Building the Kantorovich potential of six electrons on 8 sites of a triangular lattice

A finite lattice model has six electrons, at most two per site. Along two unit vectors at 60°, the sites are A (4,0), B (2,1), C (3,1), D (0,2), E (1,2), F (2,2), G (0,3), H (1,3):

        A
     B C
  D E F
   G H

The softened Coulomb pair energy 120/√(r² + 2) is rounded to w = 69, 54, 49, 40, 36, 32, 31 at squared distances r² = 1, 3, 4, 7, 9, 12, 13. A pair on one site has w = 85. The mean occupations are ρ = A 0.9, B 0.7, C 0.9, D 0.5, E 0.35, F 0.35, G 1.2, H 1.1. A plan is a mixture of configurations (lists of occupied sites) with these means, and V is the least mean repulsion of any plan. No quantum state with these occupations has less.

The pair energies are
   A  B  C  D  E  F  G  H
A 85 54 69 32 40 49 31 36
B    85 69 54 69 69 49 54
C       85 40 54 69 40 49
D          85 69 49 69 54
E             85 69 69 69
F                85 54 69
G                   85 69
H                      85

Given any potential u on the sites, call a configuration's repulsion minus its sum of u its net energy. If c is the lowest of the 784 net energies, averaging gives V ≥ c + Σ u_i ρ_i. Start from the potential of ρ less the one unit of charge nearest the site (its own first), rounded: u = A 217, B 284, C 268, D 252, E 305, F 299, G 269, H 281. The lowest is ABDFGH, with c = 792 − 217 − 284 − 252 − 299 − 269 − 281 = −810, so V ≥ −810 + 1604.6 = 794.6.

If every lowest configuration has at most k electrons in a set S, but ρ(S) > k, raising u on S by δ gains δ(ρ(S) − k), until a fuller configuration ties. Each step scans many sets for an S with a large gain. It lists the configurations that are lowest, then one that ties with them soonest and its present net energy.
1. S = BCGH has ρ = 3.9 but gets 3 from ABDFGH. ABCEGH has 4 there, at 821 − 217 − 284 − 268 − 305 − 269 − 281 = −803, so δ = 7. Now u = (217, 291, 275, 252, 305, 299, 276, 288), c = −831, V ≥ 800.9.
2. S = DEGH has ρ = 3.15 but gets 3 from ABCEGH, ABDFGH. ACDEGH has 4 there, at 790 − 217 − 275 − 252 − 305 − 276 − 288 = −823, so δ = 8. Now u = (217, 291, 275, 260, 313, 299, 284, 296), c = −855, V ≥ 802.1.
3. S = CFGH has ρ = 3.55 but gets 3 from ABCEGH, ABDFGH, ACDEGH, ACEEGH. ABCGGH has 4 there, at 794 − 217 − 291 − 275 − 284 − 284 − 296 = −853, so δ = 2. Now u = (217, 291, 277, 260, 313, 301, 286, 298), c = −861, V ≥ 803.2.
4. S = H has ρ = 1.1 but gets 1 from ABCEGH, ABCGGH, ABDFGH, ACDEGH, ACEEGH, CCDEGH. ACDEHH has 2 there, at 805 − 217 − 277 − 260 − 313 − 298 − 298 = −858, so δ = 3. Now u = (217, 291, 277, 260, 313, 301, 286, 301), c = −864, V ≥ 803.5.
5. S = ACF has ρ = 2.15 but gets 2 from ABCEGH, ABCGGH, ABDFGH, ACDEGH, ACDEHH, ACEEGH, CCDEGH. ACDFGH has 3 there, at 779 − 217 − 277 − 260 − 301 − 286 − 301 = −863, so δ = 1. Now u = (218, 291, 278, 260, 313, 302, 286, 301), c = −866, V ≥ 803.65.
6. S = BCFH has ρ = 3.05 but gets at most 3 from ABCEGH, ABCGGH, ABDFGH, ACDEGH, ACDEHH, ACDFGH, ACEEGH, CCDEGH. BCCDGH has 4 there, at 830 − 291 − 278 − 278 − 260 − 286 − 301 = −864, so δ = 2. Now u = (218, 293, 280, 260, 313, 304, 286, 303), c = −872, V ≥ 803.75.

The lowest configurations can now be mixed into ρ, and such a plan attains the bound:
probability | configuration | repulsion | sum of u
0.25 | ABCGGH | 794 | 1666
0.2 | ABCEGH | 821 | 1693
0.2 | ABDFGH | 792 | 1664
0.15 | ACDFGH | 779 | 1651
0.1 | ACDEHH | 805 | 1677
0.05 | BCCGGH | 856 | 1728
0.05 | CCDEGH | 850 | 1722
Hence V = 0.25·794 + 0.2·821 + 0.2·792 + 0.15·779 + 0.1·805 + 0.05·856 + 0.05·850 = 803.75, which is 244.5 below the mean field, ½Σ_ij w_ij ρ_i ρ_j = 1048.25. Relative to that 244.5, the gap was 3.7% initially, 1.2% after step 1, 0.22% after step 3 and 0.041% after step 5.

A state with this density exceeds V by its mean net energy above c. The next configurations are ABCDGH (1 above), CCDGHH (1 above), ABCGHH (2 above), ACDEGH (2 above), ACEEGH (2 above) and CCDEHH (2 above). So any state with this density, quantum or classical, whose repulsion is at most 803.85 has at least 90% of its probability on the eight lowest ones.